Bound states of a waveguide link with two leads

↑ · · · ·
A B · · ·
· C D E ·
· · F · ·
G H I J K
L · M · ↓

The lettered columns are 5, 3, 5, 3 and 5 wide, and the rows, from the top, 3, 5, 3, 5 and 5 high. Each arrow continues its row or column to infinity. With hard walls, bound the eigenvalues λₙ of −∇² below the continuum.

Bounds are rounded outwards (lower ones down, upper ones up). Gaps and binding energies come from the printed numbers.

The leads are 5 wide, so the continuum's edge is π²/25 = 0.3947842. Hersch's method gives each shared border its own number p, and adds p∫ψ² over that border to the energy on one side and −p∫ψ² on the other, which changes nothing in total. Each piece then separates into intervals with these Robin coefficients at their ends (∞ at walls), and λ₁ is at least the lowest piece's level. The table gives each interval's two coefficients and its ground state, with rounded constants and coordinates measured within the piece, and adds up the exact levels, each rounded down.

piece | x ends: ground state | y ends: ground state | level ≥
A | (∞, −0.51): sinh(0.503x) | (∞, 0.41): sin(0.700y) | −0.254 + 0.490 = 0.236
B | (0.51, ∞): sin(0.727(3−x)) | (−0.59, ∞): sinh(0.547(3−y)) | 0.529 − 0.300 = 0.229
C | (∞, −0.34): sinh(0.0818x) | (∞, 0.59): sin(0.490y) | −0.007 + 0.239 = 0.232
D | (0.34, 0.48): cos(0.345x − 0.78) | (0.03, ∞): sin(0.332(5−y)) | 0.119 + 0.110 = 0.229
E | (−0.48, ∞): sinh(0.400(3−x)) | (∞, ∞): sin(πy/5) | −0.161 + 0.394 = 0.233
F | (∞, ∞): sin(πx/5) | (−0.33, −0.03): cosh(0.405(3−y) − 0.074) | 0.394 − 0.165 = 0.229
G | (∞, −0.17): sin(0.132x) | (0.42, ∞): sin(0.462(5−y)) | 0.017 + 0.213 = 0.230
H | (0.17, −0.38): cosh(0.408x + 0.44) | (∞, ∞): sin(πy/5) | −0.167 + 0.394 = 0.227
I | (0.38, 0.38): cos(0.338x − 0.84) | (0.42, 0.33): cos(0.335y − 0.90) | 0.114 + 0.112 = 0.226
J | (−0.38, 0.17): cosh(0.408(3−x) + 0.44) | (∞, ∞): sin(πy/5) | −0.167 + 0.394 = 0.227
K | (−0.17, ∞): sin(0.132(5−x)) | (0.41, ∞): sin(0.460(5−y)) | 0.017 + 0.211 = 0.228
L | (∞, ∞): sin(πx/5) | (∞, −0.42): sinh(0.406y) | 0.394 − 0.165 = 0.229
M | (∞, ∞): sin(πx/5) | (∞, −0.42): sinh(0.406y) | 0.394 − 0.165 = 0.229

The leads at A and K, with p = −0.41, have π²/25 − 0.41² ≥ 0.226. So λ₁ ≥ 0.226.

Cutting off a lead 1.5 widths down with a Robin wall of coefficient κ leaves a tail that costs at least its threshold minus κ². So λₙ is at least the smaller of that and the cut region's n-th level, which finite elements bound by Lehmann–Goerisch. The same functions, with tails that decay at the rate κ, give upper bounds. Binding is the edge minus the upper bound.

n | κ | lower | upper | binding/edge | gap/binding
1 | 0.372 | 0.256310 | 0.256318 | 35.1% | 0.0058%
2 | 0.2291 | 0.342213 | 0.342240 | 13.3% | 0.051%
3 | 0.1421 | 0.374554 | 0.374564 | 5.12% | 0.049%

Neumann cuts at the arrows' tails leave level 4 at or above 0.3956, so exactly three levels lie below the edge. The maps give the trial probabilities in percent (uncertified), with the sign of ψ, or ± where both signs matter.

n = 1, with under 1% in the leads:
<1 <1  ·  ·  ·
 · <1  5 <1  ·
 ·  ·  9  ·  ·
 2  7 62  7  2
<1  ·  6  ·  ·

n = 2, with 1% in the leads:
 <1  <1   ·   ·   ·
  ·  +7 +64  +5   ·
  ·   · +11   ·   ·
 −1  −1  −5  −2  −2
 <1   ·  −1   ·   ·

n = 3, with 28% in the leads:
 <1  <1   ·   ·   ·
  ·  <1  <1  <1   ·
  ·   ·  <1   ·   ·
−14  −6  ±3  +9 +36
 −4   ·  <1   ·   ·